Casimir inequalities for a spin-(1, ½, 1, ½, ½) Heisenberg strip with five sites, one triangle and one square per cell

Each cell n ∈ ℤ has spins aₙ, bₙ, cₙ, dₙ and fₙ of lengths 1, ½, 1, ½ and ½ (ħ = 1), and

H = Σₙ [aₙ·bₙ + bₙ·cₙ + aₙ·cₙ + aₙ·dₙ + cₙ·fₙ + cₙ·aₙ₊₁ + dₙ·fₙ].

Bound the ground-state energy per cell, e, in exact rationals by adding angular momenta.

Bounds and percentage ranges are rounded outwards (lower ends down, upper ends up), but a fraction's decimal after ≈ is rounded to the nearest. The gap and percentages come from the printed bounds.

Averaged over n, let x = ⟨aₙ·bₙ + bₙ·cₙ⟩/2, y = ⟨aₙ·cₙ⟩, z = ⟨aₙ·dₙ + cₙ·fₙ⟩/2, u = ⟨cₙ·aₙ₊₁⟩ and v = ⟨dₙ·fₙ⟩, so that e = 2x + y + 2z + u + v. A block here is two groups of spins, with one coupling inside each and one between them. The pairs in a group of total length A add up to [A(A + 1) − Σs(s + 1)]/2, and groups of lengths A ≥ B have a scalar product in [−B(A + 1), AB]. A block's lowest level, averaged over its images under the lattice's symmetries, is a linear inequality on the means, and a linear program combines these.

Single bonds give x ≥ −1, y ≥ −2, z ≥ −1, u ≥ −2 and v ≥ −3/4, so e ≥ −2 − 2 − 2 − 2 − 3/4 = −35/4 = −8.75.

Blocks of three spins:
- (a₁ + b₁ + c₁)² ≥ 3/4 (spin ½ or more) puts its three pairs' sum at or above (3/4 − 2×2 − 3/4)/2, so 2x + y ≥ −2 (the last optimum had −4).
- c₁·(f₁ + a₂) ≥ −1×(3/2 + 1), so z + u ≥ −5/2 (was −3).
- f₁·(c₁ + d₁) ≥ −½×(3/2 + 1), so z + v ≥ −5/4 (was −7/4).
Then e = (2x + y) + (z + u) + (z + v) ≥ −2 − 5/2 − 5/4 = −23/4 = −5.75. An optimal point is x = −1/2, y = −1, z = −1/2, u = −2, v = −3/4. Such blocks of four, five or six gain nothing in x, y, z, u and v alone.

Bring in the uncoupled p = ⟨bₙ·dₙ + bₙ·fₙ⟩/2 and q = ⟨bₙ·aₙ₊₁ + cₙ·bₙ₊₁⟩/2, which must cancel in the end:
- With b₁ + c₁ of length ½ or 3/2, 3 (b₁ + c₁)·(a₁ + f₁ + a₂) + 7 b₁·c₁ is at least −21/4 − 7 = −49/4 or −63/4 + 7/2 = −49/4, so 10x + 3y + 3z + 3u + 3p + 3q ≥ −49/4.
- c₁·(a₁ + f₁ + a₂) ≥ −1×(5/2 + 1), so y + z + u ≥ −7/2.
- With d₁ + f₁ of length 0 or 1, −2 b₁·(d₁ + f₁) + d₁·f₁ is at least 0 − 3/4 = −3/4 or −1 + 1/4 = −3/4, so v − 4p ≥ −3/4.
- b₁·a₂ ≤ ½×1, so q ≤ 1/2.
Then e = (1/5)(10x + 3y + 3z + 3u + 3p + 3q) + (2/5)(y + z + u) + (3/20)z + (17/20)(z + v) + (3/20)(v − 4p) − (3/5)q ≥ −49/20 − 7/5 − 3/20 − 17/16 − 9/80 − 3/10 = −219/40 = −5.475. An optimal point is x = −29/80, y = −1, z = −1, u = −3/2, v = −1/4, p = 1/8, q = 1/2.

Bring in the uncoupled r = ⟨aₙ·fₙ + cₙ·dₙ⟩/2 and t = ⟨aₙ·aₙ₊₁ + cₙ·cₙ₊₁⟩/2, which must cancel in the end:
- (a₁ + b₁ + c₁ + d₁ + f₁)² ≥ 3/4 (spin ½ or more) puts its ten pairs' sum at or above (3/4 − 2×2 − 3×3/4)/2, so 2x + y + 2z + v + 2p + 2r ≥ −11/4.
- With a₁ + b₁ + a₂ of length ½, 3/2 or 5/2, 5 c₁·(a₁ + b₁ + a₂) + 2 (a₁·b₁ + a₁·a₂ + b₁·a₂) is at least −5 − 4 = −9, −25/2 − 1 = −27/2 or −35/2 + 4 = −27/2, so 7x + 5y + 5u + 2q + 2t ≥ −27/2.
- With b₁ + c₁ + d₁ of length 0, 1 or 2, 4 f₁·(b₁ + c₁ + d₁) + b₁·c₁ + b₁·d₁ + c₁·d₁ is at least 0 − 7/4 = −7/4, −4 − 3/4 = −19/4 or −6 + 5/4 = −19/4, so x + 4z + 4v + 5p + r ≥ −19/4.
- With b₁ + c₁ of length ½ or 3/2, −3 d₁·(b₁ + c₁) + b₁·c₁ is at least −3/4 − 1 = −7/4 or −9/4 + 1/2 = −7/4, so x − 3p − 3r ≥ −7/4.
- With a₁ + b₁ of length ½ or 3/2, −3 a₂·(a₁ + b₁) + 2 a₁·b₁ is at least −3/2 − 2 = −7/2 or −9/2 + 1 = −7/2, so 2x − 3q − 3t ≥ −7/2.
- With c₁ + d₁ of length ½ or 3/2, 3 f₁·(c₁ + d₁) + c₁·d₁ is at least −9/4 − 1 = −13/4 or −15/4 + 1/2 = −13/4, so 3z + 3v + r ≥ −13/4.
Then e = (11/25)(2x + y + 2z + v + 2p + 2r) + (11/125)(7x + 5y + 5u + 2q + 2t) + (7/200)(x + 4z + 4v + 5p + r) + (211/600)(x − 3p − 3r) + (22/375)(2x − 3q − 3t) + (3/25)(y + z + u) + (11/25)(z + u) + (7/50)(3z + 3v + r) ≥ −121/100 − 297/250 − 133/800 − 1477/2400 − 77/375 − 21/50 − 11/10 − 91/200 = −134/25 = −5.36. An optimal point is x = −31/100, y = −1, z = −17/20, u = −33/20, v = −39/100, p = 1/100, q = 11/25, r = 47/100, t = 13/25.

All two-group blocks of up to six among seven consecutive spins (ordered a₁, b₁, c₁, d₁, f₁, a₂, …), with 21 unknowns, give e ≥ −5 from 9 inequalities, a separate certificate that is not printed. The uncoupled p, q, r and t were picked with hindsight, by trying subsets of the means in this program's certificate.

From above, take products of blocks in which two groups at full length are coupled to their least total spin. The projection theorem gives the moments, and a bond between blocks has their product. Periods of 1 and 2 cells were searched.
- Single spins, repeated every cell: point a₁, f₁ up and b₁, c₁, d₁ down. Then x = (−1/2 + 1/2)/2 = 0, y = −1, z = −1/2, u = −1 and v = −1/4, so e ≤ −13/4 = −3.25.
- Pairs, repeated every two cells: couple a₁ with b₁ to total spin ½, pointing up, so that ⟨a₁·b₁⟩ = −1, ⟨aᶻ₁⟩ = 2/3 and ⟨bᶻ₁⟩ = −1/6; likewise c₂ with b₂, pointing down; point f₁, a₂, f₂ up and c₁, d₁, d₂ down. Then x = (−2×1 + 2×1/6)/4 = −5/12, y = −2/3, z = (−2×1/2 − 2×1/3)/4 = −5/12, u = (−1 − 4/9)/2 = −13/18 and v = −1/4, so e ≤ −119/36 ≈ −3.3056.
- Up to five spins, repeated every cell: couple c₁ + b₂ + d₂ (spin 2) with f₁ + a₂ (spin 3/2) to total spin ½, pointing up, so that, for example, ⟨c₁·a₂⟩ = −3/2, ⟨f₁·b₂⟩ = −3/8, ⟨c₁·f₁⟩ = −3/4, ⟨cᶻ₁⟩ = 1/2, ⟨bᶻ₂⟩ = 1/4, ⟨fᶻ₁⟩ = −1/6 and ⟨aᶻ₂⟩ = −1/3. Then x = (−3/4 + 1/8)/2 = −5/16, y = −1/6, z = −3/4, u = −3/2 and v = −1/24, so e ≤ −23/6 ≈ −3.8333.

Numerically, locally translation-invariant density matrices on 9 spins certify e ≥ −4.792 (1 s for the best cluster tried), and a matrix-product state of bond dimension 32 certifies e ≤ −4.632 (2 s). The gap between the rational bounds −5 (from all two-group blocks) and −23/6 is 1.17, about 25% of |e| ≈ 4.632. By the numerical bounds, the rational lower bound's own error is 17 to 32% of that gap.

The matrix-product state has x = −0.262, y = −0.974, z = −0.736, u = −1.245, v = −0.417, p = 0.044, q = 0.180, r = 0.410 and t = 0.518 (uncertified). Its excess over −134/25 is the sum of each inequality's slack times its multiplier:

inequality | slack | multiplier | product
2x + y + 2z + v + 2p + 2r ≥ −11/4 | 0.271 | 11/25 | 0.119
7x + 5y + 5u + 2q + 2t ≥ −27/2 | 1.967 | 11/125 | 0.173
x + 4z + 4v + 5p + r ≥ −19/4 | 0.506 | 7/200 | 0.018
x − 3p − 3r ≥ −7/4 | 0.126 | 211/600 | 0.044
2x − 3q − 3t ≥ −7/2 | 0.882 | 22/375 | 0.052
y + z + u ≥ −7/2 | 0.545 | 3/25 | 0.065
z + u ≥ −5/2 | 0.519 | 11/25 | 0.228
3z + 3v + r ≥ −13/4 | 0.201 | 7/50 | 0.028

These products, from the rounded means, add up to 0.727.

With coupling J on the v bonds, e = 2x + y + 2z + u + Jv. Leaving out the uncoupled pairs, the inequalities above give:

J | optimal x, y, z, u, v | e ≥
0 to 1 | −1/2, −1, −1, −3/2, −1/4 | −11/2 − (1/4)J
1 to 4 | −1/2, −1, −1/2, −2, −3/4 | −5 − (3/4)J